A ferromagnet with one antiferromagnetic bond on a graph of six sites and nine bonds

For spins ½, Dᵢⱼ = 1/4 − Sᵢ·Sⱼ projects a pair on its singlet. Up to which K is the polarized state, of energy 0, a ground state?
  (a) H = D₁₃ + D₂₄ + D₂₅ + D₃₄ + D₃₅ + D₄₅ + D₄₆ + D₅₆ − K·D₁₂
  (b) H = D₁₂ + D₁₃ + 3D₂₄ + 4D₂₅ + 4D₃₄ + 3D₄₅ + D₄₆ + D₅₆ − K·D₃₅
  (c) H = 3D₁₂ + 3D₁₃ + 3D₂₄ + 3D₂₅ + 3D₃₄ + 3D₃₅ + 4D₄₆ + 4D₅₆ − K·D₄₅

Bounds are rounded outwards (lower ones down, upper ones up).

(a) By the octopus inequality of Caputo, Liggett and Richthammer, a star of positive couplings obeys Σᵢ JᵢDₖᵢ ≥ Σ JᵢJⱼDᵢⱼ/ΣJ, summed over the pairs of its ends, just as a star of conductances equals a mesh. Remove sites 6, 3, 4 and 5 in turn:
  D₄₆ + D₅₆ ≥ (1/2)D₄₅, making (3/2)D₄₅
  D₁₃ + D₃₄ + D₃₅ ≥ (1/3)D₁₄ + (1/3)D₁₅ + (1/3)D₄₅, making (11/6)D₄₅
  (1/3)D₁₄ + D₂₄ + (11/6)D₄₅ ≥ (2/19)D₁₂ + (11/57)D₁₅ + (11/19)D₂₅, making (10/19)D₁₅ and (30/19)D₂₅
  (10/19)D₁₅ + (30/19)D₂₅ ≥ (15/38)D₁₂, making (1/2)D₁₂
So H ≥ (1/2 − K)D₁₂, whatever the number of flipped spins.

One flipped spin with amplitudes cᵢ has 2⟨ψ|Dᵢⱼ|ψ⟩ = (cᵢ − cⱼ)². Take the network's voltages, in reverse order: c₁ = 4, c₂ = 0,
  c₅ = (3c₂ + c₁)/4 = 1
  c₄ = (6c₂ + 11c₅ + 2c₁)/19 = 1
  c₃ = (c₁ + c₄ + c₅)/3 = 2
  c₆ = (c₄ + c₅)/2 = 1
Then 2⟨ψ|H|ψ⟩ = 2² + 1² + 1² + 1² + 1² − 4²K = 8 − 16K. The threshold is exactly K = 1/2 = 0.5.

Subtracting the mean of c leaves this unchanged, and makes the squared norm 23 − 9²/6 = 19/2. At K = 1, then, the ground-state energy is at least 1/2 − 1 = −1/2 = −0.5 and at most (8 − 16)/(2·(19/2)) = −8/19 ≤ −0.4210. Numerically (uncertified) it is −0.441.

(b) Remove sites 1, 6, 2 and 4 in turn:
  D₁₂ + D₁₃ ≥ (1/2)D₂₃
  D₄₆ + D₅₆ ≥ (1/2)D₄₅, making (7/2)D₄₅
  (1/2)D₂₃ + 3D₂₄ + 4D₂₅ ≥ (1/5)D₃₄ + (4/15)D₃₅ + (8/5)D₄₅, making (21/5)D₃₄ and (51/10)D₄₅
  (21/5)D₃₄ + (51/10)D₄₅ ≥ (357/155)D₃₅, making (239/93)D₃₅
So H ≥ (239/93 − K)D₃₅.

The voltages are c₃ = 93, c₅ = 0,
  c₄ = (14c₃ + 17c₅)/31 = 42
  c₂ = (6c₄ + 8c₅ + c₃)/15 = 23
  c₆ = (c₄ + c₅)/2 = 21
  c₁ = (c₂ + c₃)/2 = 58
Then 2⟨ψ|H|ψ⟩ = 35² + 35² + 3·19² + 4·23² + 4·51² + 3·42² + 21² + 21² − 93²K = 22227 − 8649K. The threshold is exactly K = 239/93 ≈ 2.5699.

The squared norm becomes 14747 − 237²/6 = 10771/2. At K = 3, then, the ground-state energy is at least 239/93 − 3 = −40/93 ≥ −0.4302 and at most (22227 − 25947)/(2·(10771/2)) ≤ −0.3453. Numerically it is −0.358.

(c) Remove sites 1, 6, 2 and 3 in turn:
  3D₁₂ + 3D₁₃ ≥ (3/2)D₂₃
  4D₄₆ + 4D₅₆ ≥ 2D₄₅
  (3/2)D₂₃ + 3D₂₄ + 3D₂₅ ≥ (3/5)D₃₄ + (3/5)D₃₅ + (6/5)D₄₅, making (18/5)D₃₄, (18/5)D₃₅ and (16/5)D₄₅
  (18/5)D₃₄ + (18/5)D₃₅ ≥ (9/5)D₄₅, making 5D₄₅
So H ≥ (5 − K)D₄₅.

The voltages are c₄ = 2, c₅ = 0,
  c₃ = (c₄ + c₅)/2 = 1
  c₂ = (2c₄ + 2c₅ + c₃)/5 = 1
  c₆ = (c₄ + c₅)/2 = 1
  c₁ = (c₂ + c₃)/2 = 1
Then 2⟨ψ|H|ψ⟩ = 3·1² + 3·1² + 3·1² + 3·1² + 4·1² + 4·1² − 2²K = 20 − 4K. The threshold is exactly K = 5.

The squared norm becomes 8 − 6²/6 = 2. At K = 6, then, the ground-state energy is at least 5 − 6 = −1 and at most (20 − 24)/(2·2) = −1. Numerically it is −1.000.